Entropy of a five-state model with exclusions on the square lattice

Each site of the infinite square lattice is in one of the states a, b, c, d, e. Nearest neighbours must form one of the pairs ab, ac, ad, bc, de, in either order. All allowed configurations have weight 1. Bound κ = lim Z^(1/N), where Z sums these weights on a rectangle of N sites with free boundaries. The entropy per site is ln κ.

Bounds are rounded outwards (lower ones down, upper ones up), and the gaps between them come from the printed numbers.

Let λₙ and μₙ be the growth factors of Z per row on an open strip and on a cylinder, with rows of n sites. Building Z column by column instead uses a matrix S that is symmetric, because the weights are mirror symmetric. Rayleigh's principle for S, with half of a strip as trial vector, gives κ^(n−m) ≥ λₙ/λₘ for odd m < n, and tr Sⁿ gives κⁿ ≤ μₙ for even n (Calkin–Wilf).

Each growth factor is the top eigenvalue of a transfer matrix T. Rows equivalent under spatial symmetry or exchanging b with c form one class. Entry (i, j) sums the weights of all rows of class j that can follow one of class i. Rows that are forbidden, or that nothing can follow, are left out.

Strip of 1, on a, b, d, e: T = [0 2 1 0; 1 1 0 0; 1 0 0 1; 0 0 1 0] has the characteristic factor x³ − 4x − 2, so λ₁ ≈ 2.2143.
Strip of 2, on ab, ad, bc, de: T = [2 1 1 0; 2 1 0 1; 2 0 1 0; 0 1 0 1] has the characteristic factor x⁴ − 5x³ + 4x² + 4x − 2, so λ₂ ≈ 3.6412. Closing it changes nothing, so μ₂ = λ₂.
Strip of 3, on aba, abc, ada, ade, bab, bac, bad, bcb, dad, ded, ede: T = [0 0 0 0 2 2 4 1 1 0 0; 0 1 0 0 1 1 1 1 0 0 0; 0 0 0 0 2 2 4 0 1 1 0; 0 0 0 0 0 0 2 0 1 1 0; 2 2 1 0 0 0 0 1 0 0 0; 2 2 1 0 0 0 0 0 0 0 0; 2 1 1 1 0 0 0 0 0 0 0; 1 2 0 0 1 0 0 1 0 0 0; 2 0 1 2 0 0 0 0 0 0 1; 0 0 1 2 0 0 0 0 0 0 1; 0 0 0 0 0 0 0 0 1 1 0] maps (41, 19, 40, 14, 29, 26, 25, 21, 25, 12, 6) to (256, 120, 247, 87, 181, 160, 155, 129, 156, 74, 37), so 129/21 ≤ λ₃ ≤ 120/19. Numerically, λ₃ ≈ 6.2186.
Cylinder of 3, on abc alone: μ₃ = 2.
Strip of 4, on abab, abac, abad, abca, abcb, adab, adad, aded, babc, bacb, bade, bcad, bcbc, dade, dede: T = [2 2 2 0 1 2 1 0 1 1 0 1 1 0 0; 2 2 2 0 1 2 1 0 1 1 0 1 0 0 0; 2 2 2 0 1 2 1 0 0 0 2 0 0 1 0; 0 0 0 0 0 0 0 0 2 2 0 2 1 0 0; 1 1 1 0 1 0 0 0 2 1 0 1 1 0 0; 2 2 2 0 0 2 1 1 1 1 0 1 0 0 0; 2 2 2 0 0 2 1 1 0 0 2 0 0 1 1; 0 0 0 0 0 2 1 1 0 0 2 0 0 1 1; 1 1 0 1 2 1 0 0 1 0 0 0 1 0 0; 1 1 0 1 1 1 0 0 0 1 0 0 0 0 0; 0 0 2 0 0 0 1 1 0 0 0 1 0 0 0; 1 1 0 1 1 1 0 0 0 0 1 0 0 0 0; 2 0 0 1 2 0 0 0 2 0 0 0 1 0 0; 0 0 2 0 0 0 1 1 0 0 0 0 0 1 1; 0 0 0 0 0 0 1 1 0 0 0 0 0 1 1] maps (30, 29, 28, 8, 15, 29, 28, 12, 14, 11, 10, 11, 13, 10, 5) to (324, 311, 305, 85, 165, 308, 307, 133, 153, 122, 107, 121, 139, 111, 55), so 308/29 ≤ λ₄ ≤ 111/10. Numerically, λ₄ ≈ 10.815.
Cylinder of 4, on abab, abac, abad, abcb, adad, aded, bcbc, dede: T = [2 2 4 2 1 0 1 0; 2 2 4 2 1 0 0 0; 2 2 4 1 1 1 0 0; 1 1 1 3 0 0 1 0; 2 2 4 0 1 2 0 1; 0 0 2 0 1 2 0 1; 2 0 0 4 0 0 1 0; 0 0 0 0 1 2 0 1] maps (21, 20, 20, 10, 20, 8, 9, 4) to (211, 202, 200, 100, 202, 80, 91, 40), so 200/20 ≤ μ₄ ≤ 91/9. Numerically, μ₄ ≈ 10.040.

Each eigenvalue lies between a Rayleigh quotient and the largest ratio (Tv)ᵢ/vᵢ of a positive vector (Collatz–Wielandt), and what follows uses those enclosures unrounded, or the exact values. The table takes the best m, and gives the least gap so far in ln κ over the entropy, Δ ≈ 0.571 per site. The time at n = 5 includes finding μ₅.
n | m | κ ≥ | κ ≤ | gap/Δ | time
2 | 1 | 1.6443 | 1.9082 | 26% | <0.01 s
3 | 1 | 1.6758 | – | 23% | <0.01 s
4 | 3 | 1.7392 | 1.7801 | 4.1% | 0.02 s
5 | 3 | 1.7472 | – | 3.3% | 0.1 s
6 | 5 | 1.7630 | 1.7709 | 0.78% | 0.4 s
7 | 5 | 1.7648 | – | 0.60% | 0.6 s
8 | 7 | 1.7683 | 1.7700 | 0.17% | 13 s

Parity matters here: μ₃^(1/3) = 1.260 is below κ. The trial vector may also weight the states a, b, c, d, e along each side of the strip: (30, 1, 1, 1, 13) lifts √(λ₃/λ₁) from 1.6758 to 1.7537, and (30, 1, 1, 1, 1) lifts √(λ₅/λ₃) from 1.7472 to 1.7685.

Altogether 1.7685 ≤ κ ≤ 1.7700, so 0.57013 ≤ ln κ ≤ 0.57098. With activities exp(∓0.1) for state a, μ₈ gives κ ≤ 1.6884 and κ ≤ 1.8563. By convexity, with κ ≥ 1.7685, its share ρ of the sites obeys 0.463 ≤ ρ ≤ 0.485.